# A lower bound from separate bonds, with squares for the couplings between them: 6 electrons in 5 orbitals of the molecule H₃NO₂ (SMILES ONO) with its O1–N–O3–H6 dihedral at 0°

The molecule H₃NO₂ (SMILES ONO, with its heavy atoms numbered from the left), turned about its N–O3 bond so that the dihedral O1–N–O3–H6 is 0° (from 89°). Bond lengths in Å: N–O3 1.41; O3–H6 0.97. We keep 6 electrons in 5 atom-centred combinations of RHF/cc-pVDZ orbitals, and freeze the other 20. They are 1 = sp(O3→H6), 2 = s(H6), 3 = sp(N→O3), 4 = sp(O3→N), 5 = p(O3). Only the Coulomb integrals (pp|qq) and the larger exchange integrals (pq|pq) are kept, and the mean field of the others is included in h.

H = Σ h_pq E_pq + ½ Σ (pq|rs) (E_pq E_rs − δ_qr E_ps), where E_pq = a†_p↑ a_q↑ + a†_p↓ a_q↓. It is defined by these rounded integrals, in units of 10 millihartree, with h_pq = h_qp and (pq|rs) = (qp|rs) = (rs|pq). Any others are zero.
h11 = −433, h22 = −255, h33 = −268, h44 = −411, h55 = −377, h12 = −45, h13 = −12, h14 = −16, h23 = −7, h24 = −2, h34 = −42
(11|11) = 107, (11|22) = 55, (11|33) = 41, (11|44) = 82, (11|55) = 78, (22|22) = 78, (22|33) = 29, (22|44) = 42, (22|55) = 43, (33|33) = 89, (33|44) = 52, (33|55) = 41, (44|44) = 97, (44|55) = 76, (55|55) = 78
(14|14) = 8, (15|15) = 8, (45|45) = 6

Proved bounds are rounded outwards, the gaps between them come from the printed numbers, and a number after “at most” is rounded up. Means, estimates and other approximate numbers below are rounded one at a time, so a list of them can miss its exact total in the last digit, and one that shows as zero may just be small. The bounds and gains that are used to compare choices come from unrounded coefficients, so a proof with rounded ones can differ from them. Choices that are combined are tuned again together, so their gains do not simply add.

The aim is to bound the lowest energy E of 6 electrons from below, while solving nothing larger than two orbitals. Write E12 for E_pq with p = 1 and q = 2, n1 = E11, T12 = E12 + E21, d1 = n1 (n1 − 1)/2 for double occupation, and |X|² = X†X.

An exchange integral K = (pq|pq) contributes −½ K n_p n_q − 2K S_p·S_q + K P_pq to H, where S_p is the spin in orbital p and P_pq = (E_pq² + E_qp²)/2 moves a pair. Between fragments, count its first term as part of the Coulomb repulsion.

## Choosing the fragments

Keep together pairs of orbitals that form bonds in the Hartree–Fock state, and give each fragment the number of electrons that it has there, rounded:
A: orbitals 1 and 2, joined by h12 = −45, with two electrons
B: orbitals 3 and 4, joined by h34 = −42, with two electrons
C: orbital 5, with two electrons
Solving each bond in the mean field of the rest gives occupations near m = (1.4, 0.6, 0.9, 1.1, 2). The potential that these put on each orbital from the other fragments is (270.7, 158.3, 156.8, 280.4, 246.6). Measure each fragment's excess of electrons Q, and each bond's dipole D, from them:
QA = n1 + n2 − 2, QB = n3 + n4 − 2, QC = n5 − 2
DA = (n1 − n2)/2 − 0.4, DB = (n3 − n4)/2 + 0.1

Then, with the mean field's double counting as the constant,
H = −708.36 + HA + HB + HC + W − 12 T13 − 16 T14 − 7 T23 − 2 T24 − 16 S1·S4 + 8 P14 − 16 S1·S5 + 8 P15 − 12 S4·S5 + 6 P45
HA = −162.3 n1 − 96.7 n2 + 107 d1 + 78 d2 + 55 n1 n2 − 45 T12
HB = −111.2 n3 − 130.6 n4 + 89 d3 + 97 d4 + 52 n3 n4 − 42 T34
HC = −130.4 n5 + 78 d5
W = 47.5 QA QB + 58.5 QA QC − 25 QA DB + 57 QB QC + 24 QB DA + 31 QC DA − 32 QC DB − 24 DA DB

## A trial state

Each bond's lowest singlet comes from a 3 × 3 matrix. With the electrons created in the order of their orbitals, up before down, the fragments' states are close to
φA = 50|20⟩ + 38|↑↓⟩ − 38|↓↑⟩ + 20|02⟩, with ⟨HA⟩ ≈ −286.47 and ⟨DA²⟩ ≈ 0.37
φB = 34|20⟩ + 50|↑↓⟩ − 50|↓↑⟩ + 46|02⟩, with ⟨HB⟩ ≈ −256.61 and ⟨DB²⟩ ≈ 0.38
φC = |2⟩, with ⟨HC⟩ ≈ −182.80
From the unrounded means, their product Φ has an energy of about −1434.26. Mixing in a little of what the couplings do to it, in amounts that are tuned numerically with the whole of H, gives
ψ = (1 + 0.1 DA DB + 0.06 E13 + 0.08 E14 − 0.01 E24 + 0.04 E31 + 0.02 E32 + 0.03 E41 + 0.03 E42) Φ
and summing exactly over its determinants shows that E ≤ −1435.41.

## A first bound

Each T lies between −2 and 2, so the hops between fragments contribute at least −74. Each P_pq − 2 S_p·S_q is at least −1, as its two parts act on different occupations, so the exchange contributes at least −22. W has only cross terms, and since 2xy ≥ −x² − y², it becomes a sum of squares once enough of each Q² and D² is added. What is added is subtracted from that fragment's Hamiltonian. The amounts are tuned numerically. A Q² costs nothing so long as the fragment still prefers its own number of electrons, but a D² costs its mean value, so the tuning keeps those small.

Completing squares exactly, with the last Q eliminated, confirms that
W + 55.2 QA² + 54.3 QB² + 29.6 QC² + 16.8 DA² + 17.1 DB² ≥ 0.
Subtract from each fragment's Hamiltonian all the terms that were added for it to complete squares, and also μQ, with μ = −22, which changes nothing as the Q add up to zero. Its lowest levels with each number of electrons, rounded down, are then these.

| fragment | 0 | 1 | 2 | 3 | 4 |
| --- | --- | --- | --- | --- | --- |
| A | −267.49 | −265.60 | −293.04 | −272.56 | −292.49 |
| B | −261.38 | −244.40 | −263.51 | −244.64 | −262.98 |
| C | −162.40 | −182.00 | −182.80 | none | none |

Adding the lowest of each gives E ≥ −708.36 − 74 − 22 − 293.04 − 263.51 − 182.8 = −1543.71.

The lower bound is at most 108.30 below the upper bound. Evaluating each nonnegative part in ψ shows where that slack lies.

| part | slack |
| --- | --- |
| the bound on the hops | 72.40 |
| the bound on the exchange | 22.01 |
| the quadratic form | 12.57 |
| fragment A, above its lowest level | 0.65 |
| fragment B, above its lowest level | 0.66 |
| fragment C, above its lowest level | 0.00 |
| rounding of the total and of the rows above | 0.01 |

## What to improve

The couplings lower the energy from Φ to ψ by only about 1.15, as they act at second order, while this bound pays for them at first order. The cure is to use squares whose large part gives zero on Φ.

For the hops, it may help to use each bond's bonding and antibonding orbitals, which are nearly full and nearly empty unless the bond is stretched. Name them after the bond, with a star for antibonding. Before normalizing, simple ones are
A = (4, 3) and A* = (3, −4) on orbitals 1 and 2, with ⟨nA*⟩ ≈ 0.02 in φA
B = (1, 1) and B* = (1, −1) on orbitals 3 and 4, with ⟨nB*⟩ ≈ 0.03 in φB
Between the normalized orbitals, the hops are
−(139/√50) T(A, B) + (1/√50) T(A, B*) − (48/√50) T(A*, B) + (32/√50) T(A*, B*)

With the best coefficients, better squares would gain this much (computed, not proved).

| better squares for | gain |
| --- | --- |
| the hops as they stand | 17.06 |
| the hops in terms of bonding and antibonding orbitals | 68.13 |
| the exchange | 19.01 |
| the dipoles | 12.22 |

Combined with the exchange and the dipoles, the two ways of treating the hops would gain about 37.12 and 98.61 in all, when tuned together. Treat the hops in terms of bonding and antibonding orbitals, the exchange and the dipoles.

Besides rounding, two things can make a proof fall short: its tuning leaves safety margins, and it doesn't split a coupling between two fragments if either unrounded part would be under a fifth of it.

## Squares for the hops that Pauli's principle blocks

A hop τ T between two nearly full orbitals p and q can hardly act. Summing over spin, |α a_p† − τ a_q†|²/α = τ T_pq + α (2 − n_p) + (τ²/α)(2 − n_q), in which both new terms nearly vanish on Φ. Between two nearly empty orbitals, use |α a_p + τ a_q|²/α in the same way. With α tuned, and rounding up,
−(139/√50) T(A, B) + 26.3(2 − nA) + 14.7(2 − nB) ≥ 0
(32/√50) T(A*, B*) + 4.25 nA* + 4.83 nB* ≥ 0

## Squares for the charge transfer

Let [Q > 0] and [Q < 0] project on too many and too few electrons in the fragment of orbital p. Removing an electron from p either starts from Q > 0 or ends at Q < 0, so, summing over spin,
|α a_p [Q > 0] + τ a_q|²/α + |α′ a_p† [Q < 0] − τ a_q†|²/α′ = τ T_pq + α n_p [Q > 0] + (τ²/α) n_q + α′ (2 − n_p) [Q < 0] + (τ²/α′)(2 − n_q).
The terms with α and α′ act only on ionized fragments, whose levels have room to come down. A hop's coefficient can be split into a part τ for each of its ends, to use the room in both fragments. With tuned values, and rounding up,
(1/√50) T(A, B*) + 0.13 nA [QA > 0] + 0.16 nB* + 3.9(2 − nA) [QA < 0] + 0.01(2 − nB*) ≥ 0
−(13/√50) T(A*, B) + 6.1 nA* [QA > 0] + 0.56 nB + 12(2 − nA*) [QA < 0] + 0.29(2 − nB) ≥ 0
−(35/√50) T(A*, B) + 5.44 nB [QB > 0] + 4.51 nA* + 23(2 − nB) [QB < 0] + 1.07(2 − nA*) ≥ 0

## Squares for the exchange

The spin S_p of one orbital in a bond turns the bond's singlet into its triplet. So does the anti-Hermitian spin current S_pq − S_qp, where S_pq = ½ a_p† σ a_q with σ the Pauli matrices. A combination Y of the two annihilates the singlet if, apart from its sign, the current's coefficient is the covalent amplitude divided by the sum of the ionic ones. Rounding that gives
Y1 = S1 − 0.54(S12 − S21)
Y4 = S4 + 0.63(S34 − S43)

The spin of a filled or empty orbital gives zero on Φ as it is, so there Y_p = S_p. For a spin S_r in another fragment, summing over components, |α Y_p + ½ τ S_r|²/α = τ S_p·S_r + α |Y_p|² + (τ²/4α) S_r², and α can grow until an excited level of p's fragment comes down to its ground state. With tuned values, and rounding up,
−6 S1·S4 + 7.4|Y1|² + 1.22 S4² ≥ 0
−10 S1·S4 + 12.3|Y4|² + 2.04 S1² ≥ 0
−16 S1·S5 + 9.25|Y1|² + 6.92 S5² ≥ 0
−12 S4·S5 + 6.87|Y4|² + 5.25 S5² ≥ 0

Removing a pair from orbital p, with b_p = a_p↓ a_p↑, either starts from Q > 0 in its fragment or ends at Q < −1. With brackets for the projectors on these, and e_p = 1 − n_p + d_p for an empty orbital, the squares |α b_p [Q > 0] + τ b_q|²/α + |α′ b_p† [Q < −1] + τ b_q†|²/α′ give, after rounding up,
4 P14 + 9.64 d1 [QA > 0] + 1.66 d4 + 53 e1 [QA < −1] + 0.31 e4 ≥ 0
4 P14 + 10 d4 [QB > 0] + 1.6 d1 + 56 e4 [QB < −1] + 0.29 e1 ≥ 0
8 P15 + 9.1 e5 [QC < −1] + 7.04 e1 ≥ 0
6 P45 + 8.79 e5 [QC < −1] + 4.1 e4 ≥ 0

## Squares for the dispersion

Give half of each product of two dipoles to each of its bonds. The terms of W with a dipole are then Σ D V, where the fields are
VA = 24 QB + 31 QC − 12 DB
VB = −25 QA − 32 QC − 12 DA
D doesn't vanish on a bond's state φ, but the anti-Hermitian current E_pq − E_qp excites φ in nearly the same way. So R = D + y (E_pq − E_qp) nearly annihilates it, when y minimizes the length of Rφ:
RA = DA − 0.4(E12 − E21), with ⟨|RA|²⟩ ≈ 0.005 in φA
RB = DB − 0.39(E34 − E43), with ⟨|RB|²⟩ ≈ 0.001 in φB
The current drops out of the cross term of the square w |R + V/2w|² = w |R|² + D V + V²/4w, because it commutes with V. That replaces D V by −V²/4w, a polarization energy, and subtracts w |R|² from the bond's Hamiltonian. So w can grow until that brings one of the bond's other levels down to φ. Tuning all the coefficients together gives w = 31 for A and w = 43.6 for B. What is left of W is its terms with two Q, which we call W′.

## The improved bound

Completing squares exactly, with the last Q eliminated, confirms that
W′ − VA²/124 − VB²/174.4 + 32.3 QA² + 28.2 QB² + 38.8 QC² + 2.3 DA² + 3.3 DB² ≥ 0.
Subtract from each fragment's Hamiltonian all the terms that were added for it to complete squares, and also μQ, with μ = −4, which changes nothing as the Q add up to zero. Its lowest levels with each number of electrons, rounded down, are then these.

| fragment | 0 | 1 | 2 | 3 | 4 |
| --- | --- | --- | --- | --- | --- |
| A | −289.40 | −291.45 | −292.76 | −292.33 | −280.75 |
| B | −257.68 | −258.97 | −261.52 | −260.89 | −228.51 |
| C | −181.09 | −182.33 | −182.80 | none | none |

Adding the lowest of each gives E ≥ −708.36 − 292.76 − 261.52 − 182.8 = −1445.44.

The lower bound is at most 10.03 below the upper bound. Evaluating each nonnegative part in ψ shows where that slack lies.

| part | slack |
| --- | --- |
| the squares for T(A, B) | 1.18 |
| the squares for T(A, B*) | 0.03 |
| the squares for T(A*, B) | 1.92 |
| the squares for T(A*, B*) | 0.21 |
| the squares for S1·S4 | 1.35 |
| the squares for P14 | 1.24 |
| the squares for S1·S5 | 0.01 |
| the squares for P15 | 0.49 |
| the squares for S4·S5 | 0.01 |
| the squares for P45 | 0.58 |
| the square with RA | 0.38 |
| the square with RB | 0.13 |
| the quadratic form | 1.40 |
| fragment A, above its lowest level | 0.69 |
| fragment B, above its lowest level | 0.39 |
| fragment C, above its lowest level | 0.00 |
| rounding of the total and of the rows above | 0.02 |

## Result

So −1445.44 ≤ E ≤ −1435.41 is proved for this Hamiltonian. The window is 10.03 wide (about 100 millihartree). Diagonalizing in floating point gives E ≈ −1435.68, which isn't part of the proof.

# The same method for 10 electrons in 8 orbitals of the molecule C=C(C)C(=O)Cl

The molecule C₄H₅ClO (SMILES C=C(C)C(=O)Cl, with its heavy atoms numbered from the left). Its heavy atoms lie in the xy plane. Bond lengths in Å: C1–C2 1.33; C2–C4 1.47; C4–O 1.19. We keep 10 electrons in 8 atom-centred combinations of RHF/6-31G orbitals, and freeze the other 44. They are 1 = sp(C2→C4), 2 = sp(C4→C2), 3 = pz(C4), 4 = pz(O), 5 = p(O), 6 = pz(Cl), 7 = pz(C1), 8 = pz(C2). Only the Coulomb integrals (pp|qq) and the larger exchange integrals (pq|pq) are kept, and the mean field of the others is included in h. Off-diagonal elements of h that are smaller than 20 millihartree are dropped.

H = Σ h_pq E_pq + ½ Σ (pq|rs) (E_pq E_rs − δ_qr E_ps), where E_pq = a†_p↑ a_q↑ + a†_p↓ a_q↓. It is defined by these rounded integrals, in units of 10 millihartree, with h_pq = h_qp and (pq|rs) = (qp|rs) = (rs|pq). Any others are zero.
h11 = −342, h22 = −388, h33 = −368, h44 = −388, h55 = −390, h66 = −264, h77 = −227, h88 = −301, h12 = −50, h15 = −4, h25 = 12, h34 = −18, h36 = −8, h38 = −12, h48 = 2, h78 = −16
(11|11) = 82, (11|22) = 52, (11|33) = 39, (11|44) = 24, (11|55) = 25, (11|66) = 21, (11|77) = 31, (11|88) = 63, (22|22) = 84, (22|33) = 65, (22|44) = 34, (22|55) = 35, (22|66) = 26, (22|77) = 24, (22|88) = 39, (33|33) = 66, (33|44) = 38, (33|55) = 37, (33|66) = 27, (33|77) = 21, (33|88) = 32, (44|44) = 82, (44|55) = 71, (44|66) = 20, (44|77) = 18, (44|88) = 21, (55|55) = 75, (55|66) = 21, (55|77) = 19, (55|88) = 21, (66|66) = 53, (66|77) = 13, (66|88) = 18, (77|77) = 60, (77|88) = 33, (88|88) = 64
(18|18) = 7, (23|23) = 8, (45|45) = 4

The aim is to bound the lowest energy E of 10 electrons from below, while solving nothing larger than two orbitals.

## Choosing the fragments

Keep together pairs of orbitals that form bonds in the Hartree–Fock state, and give each fragment the number of electrons that it has there, rounded:
A: orbitals 1 and 2, joined by h12 = −50, with two electrons
B: orbitals 3 and 4, joined by h34 = −18, with two electrons
C: orbital 5, with two electrons
F: orbital 6, with two electrons
G: orbitals 7 and 8, joined by h78 = −16, with two electrons
Solving each bond in the mean field of the rest gives occupations near m = (0.9, 1.1, 0.8, 1.2, 2, 2, 1, 1). The potential that these put on each orbital from the other fragments is (242.5, 274.6, 283.2, 276, 255.4, 166.1, 156.7, 225.25). Measure each fragment's excess of electrons Q, and each bond's dipole D, from them:
QA = n1 + n2 − 2, QB = n3 + n4 − 2, QC = n5 − 2, QF = n6 − 2, QG = n7 + n8 − 2
DA = (n1 − n2)/2 + 0.1, DB = (n3 − n4)/2 + 0.2, DG = (n7 − n8)/2

Then, with the mean field's double counting as the constant,
H = −1151.51 + HA + HB + HC + HF + HG + W − 4 T15 + 12 T25 − 8 T36 − 12 T38 + 2 T48 − 14 S1·S8 + 7 P18 − 16 S2·S3 + 8 P23 − 8 S4·S5 + 4 P45
HA = −99.5 n1 − 113.4 n2 + 82 d1 + 84 d2 + 52 n1 n2 − 50 T12
HB = −84.8 n3 − 112 n4 + 66 d3 + 82 d4 + 38 n3 n4 − 18 T34
HC = −134.6 n5 + 75 d5
HF = −97.9 n6 + 53 d6
HG = −70.3 n7 − 75.75 n8 + 60 d7 + 64 d8 + 33 n7 n8 − 16 T78
W = 39.5 QA QB + 30 QA QC + 23.5 QA QF + 38.375 QA QG + 21 QA DB − 21.75 QA DG + 53 QB QC + 23.5 QB QF + 23 QB QG − 16 QB DA − 7 QB DG + 21 QC QF + 20 QC QG − 10 QC DA − 32 QC DB − 2 QC DG + 15.5 QF QG − 5 QF DA + 7 QF DB − 5 QF DG + 13.75 QG DA + 7 QG DB − 12 DA DB − 13.5 DA DG − 8 DB DG

## A trial state

Each bond's lowest singlet comes from a 3 × 3 matrix. With the electrons created in the order of their orbitals, up before down, the fragments' states are close to
φA = 38|20⟩ + 50|↑↓⟩ − 50|↓↑⟩ + 48|02⟩, with ⟨HA⟩ ≈ −247.19 and ⟨DA²⟩ ≈ 0.42
φB = 23|20⟩ + 50|↑↓⟩ − 50|↓↑⟩ + 44|02⟩, with ⟨HB⟩ ≈ −182.84 and ⟨DB²⟩ ≈ 0.29
φC = |2⟩, with ⟨HC⟩ ≈ −194.20
φF = |2⟩, with ⟨HF⟩ ≈ −142.80
φG = 30|20⟩ + 50|↑↓⟩ − 50|↓↑⟩ + 35|02⟩, with ⟨HG⟩ ≈ −133.75 and ⟨DG²⟩ ≈ 0.30
From the unrounded means, their product Φ has an energy of about −2052.29. Mixing in a little of what the couplings do to it, in amounts that are tuned numerically with the whole of H, gives
ψ = (1 + 0.06 DA DB + 0.07 DA DG + 0.09 DB DG + 0.05 E15 − 0.1 E25 + 0.14 E36 + 0.05 E37 + 0.17 E38 − 0.04 E46 − 0.07 E48 − 0.04 E73 + 0.09 E83) Φ
and summing exactly over its determinants shows that E ≤ −2059.48.

## A first bound

Each T lies between −2 and 2, so the hops between fragments contribute at least −76. Each P_pq − 2 S_p·S_q is at least −1, as its two parts act on different occupations, so the exchange contributes at least −19.

Completing squares exactly, with the last Q eliminated, confirms that
W + 51.5 QA² + 28.1 QB² + 43.7 QC² + 30.8 QF² + 29.7 QG² + 19.1 DA² + 21.7 DB² + 12.9 DG² ≥ 0.
Subtract from each fragment's Hamiltonian all the terms that were added for it to complete squares, and also μQ, with μ = −9, which changes nothing as the Q add up to zero. Its lowest levels with each number of electrons, rounded down, are then these.

| fragment | 0 | 1 | 2 | 3 | 4 |
| --- | --- | --- | --- | --- | --- |
| A | −224.20 | −222.17 | −255.69 | −229.98 | −240.00 |
| B | −131.27 | −162.04 | −190.24 | −188.64 | −188.87 |
| C | −192.80 | −187.30 | −194.20 | none | none |
| F | −141.20 | −137.70 | −142.80 | none | none |
| G | −136.80 | −131.19 | −138.11 | −131.02 | −136.90 |

Adding the lowest of each gives E ≥ −1151.51 − 76 − 19 − 255.69 − 190.24 − 194.2 − 142.8 − 138.11 = −2167.55.

The lower bound is at most 108.07 below the upper bound.

| part | slack |
| --- | --- |
| the bound on the hops | 63.99 |
| the bound on the exchange | 19.00 |
| the quadratic form | 21.53 |
| fragment A, above its lowest level | 1.10 |
| fragment B, above its lowest level | 1.25 |
| fragment C, above its lowest level | 0.13 |
| fragment F, above its lowest level | 0.16 |
| fragment G, above its lowest level | 0.90 |
| rounding of the total and of the rows above | 0.01 |

## What to improve

The couplings lower the energy from Φ to ψ by only about 7.19, as they act at second order, while this bound pays for them at first order.

For the hops, it may help to use each bond's bonding and antibonding orbitals, which are nearly full and nearly empty unless the bond is stretched. Before normalizing, simple ones are
A = (1, 1) and A* = (1, −1) on orbitals 1 and 2, with ⟨nA*⟩ ≈ 0.02 in φA
B = (3, 4) and B* = (4, −3) on orbitals 3 and 4, with ⟨nB*⟩ ≈ 0.09 in φB
G = (1, 1) and G* = (1, −1) on orbitals 7 and 8, with ⟨nG*⟩ ≈ 0.09 in φG
Between the normalized orbitals, the hops are
(8/√2) T(A, 5) − (16/√2) T(A*, 5) − 4.8 T(B, 6) − 6.4 T(B*, 6) − (28/√50) T(B, G) + (28/√50) T(B, G*) − (54/√50) T(B*, G) + (54/√50) T(B*, G*)

With the best coefficients, better squares would gain this much (computed, not proved).

| better squares for | gain |
| --- | --- |
| the hops as they stand | 39.40 |
| the hops in terms of bonding and antibonding orbitals | 44.27 |
| the exchange | 15.51 |
| the dipoles | 18.43 |

Combined with the exchange and the dipoles, the two ways of treating the hops would gain about 64.73 and 60.02 in all, when tuned together. Treat the hops as they stand, the exchange and the dipoles.

## Squares for the charge transfer

With tuned values, and rounding up,
−2 T15 + 3.9 n1 [QA > 0] + 1.03 n5 + 5.1(2 − n1) [QA < 0] + 0.79(2 − n5) ≥ 0
−2 T15 + 2.29(2 − n5) [QC < 0] + 1.75(2 − n1) ≥ 0
6 T25 + 11.7 n2 [QA > 0] + 3.08 n5 + 15.4(2 − n2) [QA < 0] + 2.34(2 − n5) ≥ 0
6 T25 + 7.46(2 − n5) [QC < 0] + 4.83(2 − n2) ≥ 0
−8 T36 + 20.7(2 − n6) [QF < 0] + 3.1(2 − n3) ≥ 0
−12 T38 + 12.9 n8 [QG > 0] + 11.17 n3 + 12.7(2 − n8) [QG < 0] + 11.34(2 − n3) ≥ 0
2 T48 + 2.56 n4 [QB > 0] + 1.57 n8 + 15(2 − n4) [QB < 0] + 0.27(2 − n8) ≥ 0

## Squares for the exchange

The spin S_p of one orbital in a bond turns the bond's singlet into its triplet. So does the anti-Hermitian spin current S_pq − S_qp, where S_pq = ½ a_p† σ a_q with σ the Pauli matrices. A combination Y of the two annihilates the singlet if, apart from its sign, the current's coefficient is the covalent amplitude divided by the sum of the ionic ones. Rounding that gives
Y1 = S1 − 0.58(S12 − S21)
Y2 = S2 + 0.58(S12 − S21)
Y4 = S4 + 0.75(S34 − S43)

With tuned values, and rounding up,
−14 S1·S8 + 12.3|Y1|² + 3.99 S8² ≥ 0
−16 S2·S3 + 17.9|Y2|² + 3.58 S3² ≥ 0
−8 S4·S5 + 4.9|Y4|² + 3.27 S5² ≥ 0

Removing a pair from orbital p, with b_p = a_p↓ a_p↑, either starts from Q > 0 in its fragment or ends at Q < −1. With brackets for the projectors on these, and e_p = 1 − n_p + d_p for an empty orbital, the squares |α b_p [Q > 0] + τ b_q|²/α + |α′ b_p† [Q < −1] + τ b_q†|²/α′ give
7 P18 + 14.7 d1 [QA > 0] + 3.34 d8 + 17.6 e1 [QA < −1] + 2.79 e8 ≥ 0
8 P23 + 15.2 d2 [QA > 0] + 4.22 d3 + 19.5 e2 [QA < −1] + 3.29 e3 ≥ 0
4 P45 + 6.4 e5 [QC < −1] + 2.5 e4 ≥ 0

## Squares for the dispersion

The terms of W with a dipole are then Σ D V, where the fields are
VA = −16 QB − 10 QC − 5 QF + 13.75 QG − 6 DB − 6.75 DG
VB = 21 QA − 32 QC + 7 QF + 7 QG − 6 DA − 4 DG
VG = −21.75 QA − 7 QB − 2 QC − 5 QF − 6.75 DA − 4 DB
D doesn't vanish on a bond's state φ, but the anti-Hermitian current E_pq − E_qp excites φ in nearly the same way. So R = D + y (E_pq − E_qp) nearly annihilates it, when y minimizes the length of Rφ:
RA = DA − 0.43(E12 − E21), with ⟨|RA|²⟩ ≈ 0.000 in φA
RB = DB − 0.32(E34 − E43), with ⟨|RB|²⟩ ≈ 0.007 in φB
RG = DG − 0.32(E78 − E87), with ⟨|RG|²⟩ ≈ 0.003 in φG
Tuning all the coefficients together gives w = 56.5 for A, w = 36.8 for B and w = 30.2 for G.

## The improved bound

Completing squares exactly, with the last Q eliminated, confirms that
W′ − VA²/226 − VB²/147.2 − VG²/120.8 + 34.4 QA² + 26.2 QB² + 36.4 QC² + 12.2 QF² + 14 QG² + 1.6 DA² + 2 DB² + 1.3 DG² ≥ 0.
Subtract from each fragment's Hamiltonian all the terms that were added for it to complete squares, and also μQ, with μ = −11.6, which changes nothing as the Q add up to zero. Its lowest levels with each number of electrons, rounded down, are then these.

| fragment | 0 | 1 | 2 | 3 | 4 |
| --- | --- | --- | --- | --- | --- |
| A | −252.65 | −250.61 | −254.52 | −253.88 | −227.89 |
| B | −194.23 | −212.69 | −214.21 | −213.93 | −208.44 |
| C | −200.96 | −202.05 | −202.42 | none | none |
| F | −113.40 | −142.40 | −142.80 | none | none |
| G | −107.93 | −139.69 | −140.15 | −139.66 | −101.18 |

Adding the lowest of each gives E ≥ −1151.51 − 254.52 − 214.21 − 202.42 − 142.8 − 140.15 = −2105.61.

The lower bound is at most 46.13 below the upper bound.

| part | slack |
| --- | --- |
| the squares for T15 | 3.01 |
| the squares for T25 | 7.94 |
| the squares for T36 | 1.28 |
| the squares for T38 | 18.77 |
| the squares for T48 | 1.98 |
| the squares for S1·S8 | 2.12 |
| the squares for P18 | 1.09 |
| the squares for S2·S3 | 1.81 |
| the squares for P23 | 1.40 |
| the squares for S4·S5 | 0.14 |
| the squares for P45 | 0.17 |
| the square with RA | 0.27 |
| the square with RB | 0.77 |
| the square with RG | 0.29 |
| the quadratic form | 2.52 |
| fragment A, above its lowest level | 0.39 |
| fragment B, above its lowest level | 1.15 |
| fragment C, above its lowest level | 0.01 |
| fragment F, above its lowest level | 0.01 |
| fragment G, above its lowest level | 1.01 |

## Result

So −2105.61 ≤ E ≤ −2059.48 is proved for this Hamiltonian. The window is 46.13 wide (about 461 millihartree). Diagonalizing in floating point gives E ≈ −2061.20, which isn't part of the proof.